Lowest subband of a pair of parallel wires with 250 meV barriers

In this cross-section the outer rectangles reach to infinity. The inner columns are 5, 4 and 6 nm wide, and the inner row is 5 nm high.

  1    2    3    4    5
  6   [7]   8   [9]  10
 11   12   13   14   15

Brackets mark the well material, with V = 0 and effective mass m = 0.067. Elsewhere V = 250 meV and m = 0.092. Bound the lowest level E of −∇·c∇ + V in the plane, where c = (38.1/m) meV·nm². Where is the coarse lower bound's slack?

Bounds are rounded outwards (lower ones down, upper ones up). Gaps come from the printed bounds.

In meV and nm, c = 568.7 in the well and 414.1 outside. Motion along any one column or row costs at least that line's one-dimensional lowest level ε.

line | well widths | ε ≥
column 1, 6, 11 | no well | 250
column 2, 7, 12 | 5 nm | 75.8
column 3, 8, 13 | no well | 250
column 4, 9, 14 | 5 nm | 75.8
column 5, 10, 15 | no well | 250
row 1, 2, 3, 4, 5 | no well | 250
row 6, 7, 8, 9, 10 | 5 nm and 6 nm | 60.5
row 11, 12, 13, 14, 15 | no well | 250

With ε as the potential along the other axis, and the smaller c throughout, the adiabatic bound is E ≥ 122.7 by columns and 122.0 by rows. Hard walls around a 6×5 nm rectangle give E ≤ 568.7×61π²/900 ≤ 380.5, too high to show binding.

Hersch's method gives each shared border its own number p, and adds p∫ψ² over that border to the energy on one side and −p∫ψ² on the other, which changes nothing in total. Each rectangle then separates into intervals with these Robin coefficients at their ends (c∂ψ/∂n + pψ = 0), and E is at least the lowest rectangle's level. The table gives each interval's two coefficients and its ground state, with rounded constants and coordinates measured within the rectangle, and adds up the exact levels, each rounded down.

rectangle | x ends: ground state | y ends: ground state | level ≥
1 | (open, −152): exp(0.367x) | (−162, open): exp(−0.391y) | 250 − 55.8 − 63.4 = 130.8
2 | (152, 14): sin(0.231x + 0.56) | (−242, open): exp(−0.584y) | 250 + 22.0 − 141.5 = 130.5
3 | (−14, −145): cosh(0.389x − 0.087) | (−153, open): exp(−0.369y) | 250 − 62.8 − 56.6 = 130.6
4 | (145, 160): cos(0.297x − 0.87) | (−254, open): exp(−0.613y) | 250 + 36.5 − 155.8 = 130.7
5 | (−160, open): exp(−0.386x) | (−154, open): exp(−0.372y) | 250 − 61.9 − 57.3 = 130.8
6 | (open, −263): exp(0.635x) | (162, 162): cos(0.341y − 0.85) | 250 − 167.1 + 48.2 = 131.1
7 | (263, 146): cos(0.325x − 0.96) | (242, 242): cos(0.352y − 0.88) | 60.1 + 70.4 = 130.5
8 | (−146, −250): cosh(0.632x − 0.63) | (153, 153): cos(0.334y − 0.84) | 250 − 165.2 + 46.2 = 131.0
9 | (250, 262): cos(0.318x − 0.94) | (254, 254): cos(0.358y − 0.90) | 57.6 + 72.8 = 130.4
10 | (−262, open): exp(−0.633x) | (154, 154): cos(0.335y − 0.84) | 250 − 165.8 + 46.4 = 130.6
11 | (open, −152): exp(0.367x) | (open, −162): exp(0.391y) | 250 − 55.8 − 63.4 = 130.8
12 | (152, 14): sin(0.231x + 0.56) | (open, −242): exp(0.584y) | 250 + 22.0 − 141.5 = 130.5
13 | (−14, −145): cosh(0.389x − 0.087) | (open, −153): exp(0.369y) | 250 − 62.8 − 56.6 = 130.6
14 | (145, 160): cos(0.297x − 0.87) | (open, −254): exp(0.613y) | 250 + 36.5 − 155.8 = 130.7
15 | (−160, open): exp(−0.386x) | (open, −154): exp(0.372y) | 250 − 61.9 − 57.3 = 130.8

Hence E ≥ 130.4, set by rectangle 9. Subdividing tightens this. Each row below uses the optimal p on its grid for the lower bound, and Rayleigh–Ritz with piecewise biquadratic functions for the upper one. Those end in exponential tails.

parts per inner side | per open side | numbers p | lower | upper | gap/upper | time
1 | 1 | 22 | 130.6 | 131.9 | 0.99% | 10 ms
2 | 2 | 104 | 130.77 | 131.08 | 0.24% | 30 ms
4 | 4 | 448 | 130.860 | 130.949 | 0.068% | 70 ms
8 | 8 | 1856 | 130.894 | 130.915 | 0.016% | 0.2 s
16 | 17 | 8068 | 130.9052 | 130.9100 | 0.0037% | 1.2 s

Against 130.9100, the adiabatic 122.7 is 6.3% too low, Hersch's 130.4 is 0.39% too low, and the hard-wall value is 2.91 times as high.

With undivided rectangles, the best p makes all 15 levels equal, and their Lagrange multipliers act as probabilities. On the best trial state the 15 inequalities have a total slack of 130.9100 − 130.6 ≈ 0.31. The shares, uncertified, are:

rectangle | multiplier | trial probability | slack
9 | 70.7% | 70.9% | 0.4%
4, 14 (each) | 5.8% | 5.9% | 7.1%
8 | 5.3% | 5.4% | 5.3%
7 | 4.3% | 4.2% | 0.8%
10 | 4.0% | 4.1% | 5.7%
3, 13 (each) | 0.8% | 0.7% | 16.4%
5, 15 (each) | 0.6% | 0.5% | 16.5%
2, 12 (each) | 0.4% | 0.4% | 2.6%
6 | 0.3% | 0.3% | 0.4%
1, 11 (each) | 0.1% | <0.1% | 1.1%
sum as rounded | 100.0% | 99.9% | 100.0%